Ground state of 3 logarithmic charges on the interval (−1, 1) beside 3 fixed charges

3 classical unit charges move on the interval (−1, 1), with the pair energy −ln|x − x′|. Each also has the energy U(x) = −ln|x + 1| − 3 ln|x| − 3 ln|x − 1|, from a charge 1 fixed at −1, a charge 3 fixed at 0 and a charge 3 fixed at 1. Find the lowest energy E₀, and how many charges lie on each side of 0.

Bounds, including the cost of any other n, are rounded outwards (lower ones down, upper ones up). Gaps come from the printed bounds.

With the order fixed, and the number n of charges left of 0, every term is convex, so the energy lies above its tangent plane and a stationary point is that sector's minimum. Following Stieltjes, let y = Π(x − x_i). The force on x_i from the other mobile charges is y″/(2y′), and must equal U′ = −1/(x + 1) − 3/x − 3/(x − 1). So (x³ − x)y″ + (14x² + 4x − 6)y′ vanishes at all 3 zeros of y, and is a multiple of y. The leading power fixes the factor as 48x + λ, with λ still free.

Moving 48xy to the left leaves a tridiagonal eigenvalue problem for λ:
1 ↦ −48x
x ↦ −34x² + 4x − 6
x² ↦ −18x³ + 8x² − 14x
x³ ↦ 12x³ − 24x²
The leading minors of λ minus this matrix, by the three-term recursion, are
λ
λ² − 4λ − 288
λ³ − 12λ² − 732λ + 2304
λ⁴ − 24λ³ − 1020λ² + 12816λ + 96768

The last has 4 real roots. Each gives a y with a different n, as isolating its zeros in interval arithmetic shows, so every sector is covered. Σx and E use the unrounded zeros.
λ | Σx | zeros | n | E, at least
−26.824 | −2.157 | −0.922, −0.746, −0.489 | 3 | 6.9683
−5.516 | −0.973 | −0.898, −0.66, 0.585 | 2 | 6.096593
16.359 | 0.242 | −0.849, 0.411, 0.68 | 1 | 9.1626
39.98 | 1.554 | 0.295, 0.521, 0.739 | 0 | 16.4034
Each sector attains its E, so 6.096593 ≤ E₀ ≤ 6.096594, with n = 2. Any other n costs at least 0.87 more. For n = 2, y ≈ x³ + 0.9731x² − 0.3191x − 0.3471.

Cluster bounds, for comparison. Averaging over all subsets of m charges, E is 6/(m(m − 1)) times the mean energy of a subset in the weaker field tU, with t = (m − 1)/2. The same equation gives a subset's minimum. The last column is the gap per pair, relative to the unit coupling.
m | t | best positions | minimum | factor | lower bound | gap
2 | 1/2 | −0.848, 0.582 | 1.80141 | 3 | 5.404 | 23%